How small can Ag³⁷⁺ be?

Ag³⁷⁺ (neon-like silver) has 10 electrons and a fixed nucleus, with H = Σᵢ(−½∇ᵢ² − 47/rᵢ) + W (continuum, nonrelativistic, atomic units), where W sums 1/rᵢⱼ over 45 pairs. What do bounds on energies prove about ⟨Σrᵢ⟩, ⟨Σrᵢ²⟩ and ⟨Σ1/rᵢ²⟩ in an exact ground state, of energy E?

Bounds are rounded outwards (lower ones down, upper ones up), as are the two percentages that pin ⟨Σ1/rᵢ²⟩. The gap and percentages come from the printed numbers.

The Hartree–Fock determinant 1s² 2s² 2p⁶ ¹S gives E ≤ −4021.3. So for an observable A and any number t, a lower bound L on H + tA gives, in the ground state, t⟨A⟩ ≥ L − E ≥ L + 4021.3. Smearing the 10 electrons to Gaussians of width s lowers their repulsion, and their difference from a screening charge (charges q shaped like exp(−r²/a²)) has a positive Coulomb energy. Dropping that square gives Onsager's inequality W ≥ Σᵢu(rᵢ) − D, with u(r) = maxₛ[Σq erf(r/√(a² + s²))/r − 1/(√(2π)s)] and D = ΣΣqq′/√(π(a² + a′²)). That leaves independent electrons, whose lowest levels we add up. At t = 0, (q, a) = (1.56, 0.031), (4.27, 0.084), (4.15, 0.15) gives D ≤ 411.67 (the unrounded sum of self-energies near 31.3, 86.6, 45.8 and cross terms near 83.9, 47.7, 116). At a few radii, with one term for each Gaussian and the smeared electron's self-energy last, adding the terms as rounded:

r | best s | u(r) | screened charge 47 − ru
0.02 | 0.023 | 42 + 54 + 31 − 17 = 110 | 44.8
0.05 | 0.032 | 27.7 + 48.6 + 29.5 − 12.5 = 93.3 | 42.3
0.1 | 0.051 | 15.3 + 36.3 + 26.1 − 7.8 = 69.9 | 40.0
0.2 | 0.095 | 7.8 + 20.8 + 18.4 − 4.2 = 42.8 | 38.4

Lower bounds on the filled levels of −½∇² − 47/r + u are 1s² −1001.64, 2s² −214.03, 2p⁶ −207.15, so E ≥ −3674.24 − 411.67 ≥ −4086.0. That gap, 64.7 or 1.6% of the upper bound's size, gets divided by t, so t can't be small, while a large t distorts the atom.

The virial theorem puts the kinetic energy at T ≤ 4086.0. Hardy's inequality gives ⟨Σ1/rᵢ²⟩ ≤ 8T ≤ 32688. Filling oscillator shells, 2 × 1.5 + 6 × 2.5 + 2 × 3.5 = 25, gives ⟨Σrᵢ²⟩ ≥ 25²/2T ≥ 0.076. Filling hydrogenic ones gives ⟨Σ1/rᵢ⟩ ≤ 2√((2/2 + 8/8)T) ≤ 181, so ⟨Σrᵢ⟩ ≥ 10²/181 ≥ 0.55. Adding tA to the one-electron potential, and refitting the screening, gives, around the best t:

A | t | L | ⟨A⟩
Σ1/rᵢ² | −0.015 | −4257.6 | ≤ 15754
Σ1/rᵢ² | −0.03 | −4457.4 | ≤ 14537
Σ1/rᵢ² | −0.07 | −5224.7 | ≤ 17192
Σ1/rᵢ² | 0.02 | −3890.1 | ≥ 6560
Σ1/rᵢ² | 0.05 | −3647.6 | ≥ 7474
Σ1/rᵢ² | 0.1 | −3333.9 | ≥ 6874
Σrᵢ | 500 | −3598.8 | ≥ 0.84
Σrᵢ | 1000 | −3149.8 | ≥ 0.87
Σrᵢ | 2000 | −2320.5 | ≥ 0.85
Σrᵢ² | 2000 | −3836.7 | ≥ 0.092
Σrᵢ² | 5000 | −3530.8 | ≥ 0.098
Σrᵢ² | 10000 | −3102.9 | ≥ 0.091

With the term 5000r², (q, a) = (1.49, 0.029), (4.57, 0.075), (3.92, 0.12) gives D ≤ 484.51 and, per electron, the lower bounds 1s² −981.54, 2p⁶ −139.03, 2s² −124.50, so H + tA ≥ −3046.26 − 484.51 ≥ −3530.8. Hence ⟨Σrᵢ²⟩ ≥ (−3530.8 + 4021.3)/5000 ≥ 0.098.

With the term 1000r, (q, a) = (1.49, 0.029), (4.12, 0.073), (4.36, 0.12) gives D ≤ 478.38 and, per electron, the lower bounds 1s² −957.33, 2p⁶ −97.55, 2s² −85.70, so H + tA ≥ −2671.36 − 478.38 ≥ −3149.8. Hence ⟨Σrᵢ⟩ ≥ (−3149.8 + 4021.3)/1000 ≥ 0.87.

The term −0.03/r² lowers the effective l of s states to √(¼ − 0.06) − ½ = −0.064. Then (q, a) = (1.63, 0.029), (4.37, 0.082), (4, 0.15) gives D ≤ 427.96 and, per electron, the lower bounds 1s² −1152.31, 2s² −229.43, 2p⁶ −210.99, so H + tA ≥ −4029.42 − 427.96 ≥ −4457.4. Hence ⟨Σ1/rᵢ²⟩ ≤ (−4457.4 + 4021.3)/(−0.03) ≤ 14537.

For comparison, per electron in the determinant's (not canonical) orbitals:

subshell | ⟨1/r²⟩ | ⟨r⟩ | ⟨r²⟩
1s | 4341 | 0.0324 | 0.00140
2s | 473 | 0.137 | 0.0220
2p | 156 | 0.117 | 0.0166
sum over all 10 | 10564 | 1.04 | 0.146

So ⟨Σ1/rᵢ²⟩, of which 1s supplies 82%, is pinned between 70% and 138% of the determinant's value. The bound on ⟨Σrᵢ⟩ reaches 84% (from T alone, 53%), and that on ⟨Σrᵢ²⟩, of which 2p supplies 68%, reaches 67% (from T alone, 52%). Neither gets an upper bound, since for t < 0 the energy is unbounded below.